Is there a complete gap above band 2 of a rectangular lattice with plane group pg?

An atom in the infinite continuum has H = −∇² + V with

V = 2 cos x − 2.5 sin x cos y + 1.5 sin 2y.

The coordinates are the phases bᵢ·r of the cell's reciprocal basis, so ∇² = ∂x² + 0.75∂y², with energies in units of ħ²b₁²/2m. Reciprocal vectors G = (h, j) have integer entries, and |G|² = h² + 0.75j². Bound Δ = min E₃(k) − max E₂(k), over the whole Brillouin zone of the primitive cell.

Bounds are rounded outwards (lower ones down, upper ones up), and squared distances are rounded up. Percentages and bounds on Δ come from the printed numbers, unless marked “before rounding” or “by slope”.

Term by term V ≥ −(2×1 + 2.5×1 + 1.5×1) = −6, and subdividing the cell proves V ≥ v = −4.28. Treated as separate oscillators (uncertified), the wells give Δ ≈ 2.3.

well at (in units of π) | per primitive cell | V | curvatures κ | quanta √(2κ) | lowest level
(1.25, 0.81) | 2 | −4.27 | 2.59, 5.60 | 2.28, 3.35 | −1.46

Symmetry and time reversal leave 1/4 of the zone, a quadrilateral with corners Γ = (0, 0), Y = (0, 1/2), X = (1/2, 0) and S = (1/2, 1/2), where |k|² ≤ 7/16. Plane waves up to a cutoff give upper bounds. On the rest H(k) ≥ d(G) = (|G| − |k|max)² − 4.28. If every d exceeds 0.1, subtracting Σ V|G⟩⟨G|V/(d − 0.1) over them (Schur) gives a lower matrix, whose levels below 0.1 are lower bounds at every k. Where a coarse search puts the edges, the two matrices give:

G² up to | waves | least d | E₂ at X | E₃ at X
3 | 11 | (√4 − 0.661)² − 4.28 ≈ −2.5 | ≤ −1.19, no lower bound | ≤ 0.14, no lower bound
6.75 | 23 | (√7 − 0.661)² − 4.28 ≈ −0.3 | ≤ −1.56, no lower bound | ≤ −0.17, no lower bound
13 | 51 | (√15.75 − 0.661)² − 4.28 ≈ 6.7 | [−1.6827, −1.6781] | [−0.2532, −0.2500]
27 | 95 | (√27.75 − 0.661)² − 4.28 ≈ 16.9 | [−1.68019, −1.68017] | [−0.25169, −0.25167]

With 95 waves, the symmetry points and corners show that Δ ≤ −0.25 + 1.69 = 1.44:

k | levels for V = 0 | lower bands, roughly | E₂ | E₃
Γ | 0, 3/4 (×2) | −1.9 | [−1.69, −1.68] | [−0.24, −0.23]
Y | 3/16 (×2), 19/16 (×4) | −1.8 | [−1.78, −1.77] | [−0.04, −0.03]
X | 1/4 (×2), 1 (×4) | −1.8 | [−1.69, −1.68] | [−0.26, −0.25]
S | 7/16 (×4) | −1.8 | [−1.78, −1.77] | [−0.08, −0.07]

In between, use that H(k) − |k|² is affine in k. Cut the domain into six cells and freeze the two lowest states of each centre. Their top Ritz value is at least E₂ and convex in k, so the corners prove E₂ ≤ −1.60:

corners | top Ritz value there
Γ, (0, 1/4), (1/4, 1/4) | −1.63, −1.69, −1.67
Γ, X, (1/4, 1/4) | −1.60, −1.60, −1.67
(0, 1/4), Y, (1/4, 1/4) | −1.69, −1.74, −1.67
(1/4, 1/4), Y, S | −1.68, −1.70, −1.69
(1/4, 1/4), X, (1/2, 1/4) | −1.67, −1.63, −1.69
(1/4, 1/4), (1/2, 1/4), S | −1.67, −1.69, −1.73

For E₃, cut the domain afresh, and in each cell add to the lower matrix a large multiple of the projector on the centre's two lowest states. That has rank two, so the least eigenvalue μ is still at most E₃. For any point c, μ − |k − c|² is concave in k, so its least value at the corners bounds the whole cell. With rounded entries this gives E₃ ≥ −0.30:

corners | μ there | c | squared distance to c | least difference
Γ, Y, (1/4, 1/4) | −0.29, −0.08, −0.20 | (0.02, 0.02) | 0.01, 0.18, 0.10 | −0.30
Γ, (1/4, 0), (1/4, 1/4) | −0.25, −0.25, −0.21 | (0.12, 0.02) | 0.02, 0.02, 0.06 | −0.27
(1/4, 0), X, (1/4, 1/4) | −0.25, −0.27, −0.21 | (0.42, 0.02) | 0.03, 0.01, 0.07 | −0.28
(1/4, 1/4), Y, S | −0.20, −0.10, −0.14 | (0.29, 0.33) | 0.01, 0.11, 0.07 | −0.21
(1/4, 1/4), X, (1/2, 1/4) | −0.21, −0.28, −0.21 | (0.46, 0.04) | 0.08, 0.01, 0.04 | −0.29
(1/4, 1/4), (1/2, 1/4), S | −0.21, −0.21, −0.10 | (0.37, 0.25) | 0.02, 0.02, 0.07 | −0.23

Conversely, E₂ ≥ −1.680190 at X and E₃ ≤ −0.251673 there too, so Δ ≤ 1.428517. The slack is the distance to that, as a share of its size. Now bisect the worst cell repeatedly, each half keeping its parent's bound if that is better. Here the corner values and distances aren't rounded. For comparison, the last column uses only that √(E + 4.28) has slope at most 1 in k, with at least as many cells.

cells | max E₂ ≤ | min E₃ ≥ | Δ ≥ | slack | time | Δ ≥, by slope
2 + 2 | −1.53 | −0.38 | 1.15 | 19% | 31 ms | −1.16
6 + 6 | −1.60 | −0.29 | 1.31 | 8.3% | 0.1 s | −0.17
24 + 24 | −1.670 | −0.253 | 1.417 | 0.81% | 0.5 s | 0.63
100 + 100 | −1.67964 | −0.25169 | 1.42795 | 0.040% | 2.3 s | 1.09
400 + 100 | −1.680167 | −0.251685 | 1.428482 | 0.0025% | 4.2 s | 1.28

So 1.428482 ≤ Δ ≤ 1.428517, and the gap is complete. Before rounding, the cutoff's uncertainty in the two levels behind the upper bound makes up 83% of this interval. Discarding the cells whose bounds rule them out puts the minimum within 0.032 of X, up to symmetry. The oscillator estimate is about 1.6 times the gap.

The same proof at other depths gives:

V scaled by | max E₂ | min E₃ | Δ
0.25 | [0.33, 0.34] | [0.54, 0.55] | [0.20, 0.22]
0.5 | [−0.28, −0.26] | [0.40, 0.41] | [0.66, 0.69]
0.75 | [−0.96, −0.94] | [0.11, 0.12] | [1.05, 1.08]
1 | [−1.680190, −1.680167] | [−0.251685, −0.251673] | [1.428482, 1.428517]